Handy–Bessis bounds for a superconducting island with Josephson energy −8 cos φ + 0.2 sin 2φ

A superconducting island has H = 4n² + V in units of its charging energy e²/2C, with V = −8 cos φ + 0.2 sin 2φ. The phase φ has period 2π, and n = −i d/dφ counts Cooper pairs, with no cut-off. V has a local minimum of −8.01 at φ ≈ −0.0498; a local maximum of 8.01 at φ ≈ −3.09. Bound the lowest level, E₀.

Bounds, including derived ones, are rounded outwards (lower ones down, upper ones up). Widths come from the printed numbers.

The lowest state has no node, so cₜ = ∫ψ cos tφ dφ and sₜ = ∫ψ sin tφ dφ are the moments of a positive measure. For a test function h, (H − E)h = R with
  R = −4h″ + (−8 cos φ + 0.2 sin 2φ − E)h.
At E = E₀, ∫Rψ dφ = 0. Taking h = cos tφ and sin tφ gives
  −4cₜ₊₁ + [4t² − E]cₜ − 4cₜ₋₁ + 0.1sₜ₊₂ − 0.1sₜ₋₂ = 0
  −0.1cₜ₊₂ + 0.1cₜ₋₂ − 4sₜ₊₁ + [4t² − E]sₜ − 4sₜ₋₁ = 0
With c₀ = 1, in terms of E, c₁, s₁ and c₂,
  s₂ = 5E + 40c₁
  c₃ = −200E − 1599c₁ + 40s₁ − 10Es₁
  s₃ = 40 − 40c₁ + 10Ec₁ − s₁ + 40c₂
  c₄ = −1599 + 800E − 50E² + 8000c₁ − 800Ec₁ − 1600c₂
  s₄ = −8000E − 63920c₁ + 1600s₁ − 400Es₁ − 160c₂ + 10Ec₂

Their Toeplitz matrix must be positive. Where that fails, some h has R > 0, which the integral above forbids at E₀. At E = −4.8,
  h = 4.7 + 4 cos φ + cos 2φ
  h″ = −4 cos φ − 4 cos 2φ
  R = 6.56 − 6.4 cos φ + 0.4 sin φ + 4.8 cos 2φ + 0.94 sin 2φ − 4 cos 3φ + 0.4 sin 3φ + 0.1 sin 4φ
R is positive, with minimum 0.65 at φ ≈ −0.161. As h > 0 too, the local energy E + R/h exceeds E, and E₀ > −4.8 (Barta).
At E = −4.286,
  h = 752.8 + 803.4 cos φ − 14.8 sin φ + 162 cos 2φ − 11 sin 2φ + 16 cos 3φ − 3 sin 3φ + cos 4φ − 0.5 sin 4φ
  h″ = −803.4 cos φ + 14.8 sin φ − 648 cos 2φ + 44 sin 2φ − 144 cos 3φ + 27 sin 3φ − 16 cos 4φ + 8 sin 4φ
  R = 11.8008 − 15.2076 cos φ + 0.1072 sin φ + 8.682 cos 2φ − 1.486 sin 2φ − 5.944 cos 3φ + 5.482 sin 3φ + 5.386 cos 4φ − 5.943 sin 4φ − 3.7 cos 5φ + 3.6 sin 5φ + 0.05 cos 6φ + 0.1 sin 6φ
R is positive, with minimum 0.23 at φ ≈ −1.13. Also h > 0, so E₀ > −4.286.
At E = −3.5,
  h = −4 − 5 cos φ + 0.3 sin φ − cos 2φ
  h″ = 5 cos φ − 0.3 sin φ + 4 cos 2φ
  R = 6 − 1.47 cos φ + 1.75 sin φ + 0.5 cos 2φ − 2 sin 2φ + 3.97 cos 3φ − 0.5 sin 3φ − 0.1 sin 4φ
R is positive, with minimum 0.62 at φ ≈ 0.929. Here h changes sign at φ ≈ 2.66 and π. Kept only where h < 0, so that hR < 0, the test function is a trial state of energy below E, so E₀ < −3.5.
At E = −4.278,
  h = −746.5 − 801 cos φ + 14.6 sin φ − 161 cos 2φ + 11 sin 2φ − 16 cos 3φ + 3 sin 3φ − cos 4φ + 0.5 sin 4φ
  h″ = 801 cos φ − 14.6 sin φ + 644 cos 2φ − 44 sin 2φ + 144 cos 3φ − 27 sin 3φ + 16 cos 4φ − 8 sin 4φ
  R = 11.573 − 12.918 cos φ − 1.6412 sin φ + 3.292 cos 2φ + 3.458 sin 2φ + 2.092 cos 3φ − 5.266 sin 3φ − 5.378 cos 4φ + 6.039 sin 4φ + 3.7 cos 5φ − 3.6 sin 5φ − 0.05 cos 6φ − 0.1 sin 6φ
R is positive, with minimum 0.85 at φ ≈ 0.321. Here h < 0, so the local energy E + R/h is below E, and E₀ < −4.278.
The table has the best bounds found as more moments are used, each with an exactly checked h. Diagonalization guides the search for E. The interval's width is relative to the first excitation energy, E₁ − E₀ ≈ 7.03.

moments up to | matrix size | E₀ | width | seconds
harmonic 2 | 3 | [−8.1, 8.1] | 2.3 | 0.03
harmonic 4 | 5 | [−4.67, −3.7] | 0.14 | 0.03
harmonic 6 | 7 | [−4.2851, −4.2793] | 8.3×10⁻⁴ | 0.04
harmonic 8 | 9 | [−4.282226, −4.282215] | 1.6×10⁻⁶ | 0.06
harmonic 10 | 11 | [−4.28222061, −4.28222059] | 2.8×10⁻⁹ | 0.08

Perturbation theory about the free island multiplies its lowest state by 1 + h₁ + h₂ + …, with
  h₁ = (160 cos φ − sin 2φ)/80
  h₂ = (−28800 sin φ + 230400 cos 2φ − 3200 sin 3φ − 9 cos 4φ)/460800
Its energy term vanishes at orders 3 and 5. Its partial sums, of the terms as rounded, compare with the best bounds on E₀ as follows.

order | energy term | sum | (sum − nearer bound)/(E₁ − E₀)
0 and 1 | 0 | 0 | 0.61
2 | −6401/800 ≈ −8.00 | −8.00 | −0.53
4 | ≈ 13.99 | 5.99 | 1.5
6 | ≈ −51.51 | −45.52 | −5.9

Let E* be the lowest level for V = −4 cos φ + 0.2 sin 2φ. With test functions h,
  R = −4h″ + (−4 cos φ + 0.2 sin 2φ − E)h
  −2cₜ₊₁ + [4t² − E]cₜ − 2cₜ₋₁ + 0.1sₜ₊₂ − 0.1sₜ₋₂ = 0
  −0.1cₜ₊₂ + 0.1cₜ₋₂ − 2sₜ₊₁ + [4t² − E]sₜ − 2sₜ₋₁ = 0
  s₂ = 5E + 20c₁
  c₃ = −100E − 399c₁ + 40s₁ − 10Es₁
  s₃ = 20 − 40c₁ + 10Ec₁ − s₁ + 20c₂
At E = −1.7,
  h = 11.7 + 8 cos φ + cos 2φ − 0.2 sin 2φ
  h″ = −8 cos φ − 4 cos 2φ + 0.8 sin 2φ
  R = 3.87 − 3.2 cos φ + 1.2 sin φ + 1.7 cos 2φ − 1.2 sin 2φ − 2 cos 3φ + 1.2 sin 3φ + 0.02 cos 4φ + 0.1 sin 4φ
R is positive, with minimum 0.14 at φ ≈ −0.175. Also h > 0, so E* > −1.7.
At E = −1.3,
  h = −9.6 − 8 cos φ − cos 2φ + 0.2 sin 2φ
  h″ = 8 cos φ + 4 cos 2φ − 0.8 sin 2φ
  R = 3.54 − 2 cos φ − 1.2 sin φ − 1.3 cos 2φ + 1.54 sin 2φ + 2 cos 3φ − 1.2 sin 3φ − 0.02 cos 4φ − 0.1 sin 4φ
R is positive, with minimum 0.47 at φ ≈ 0.668. Here h < 0, so the local energy E + R/h is below E, and E* < −1.3.
Moments up to harmonic 10 put E* in [−1.51565765, −1.51565764], and E* − E₀ in [2.76656294, 2.76656297].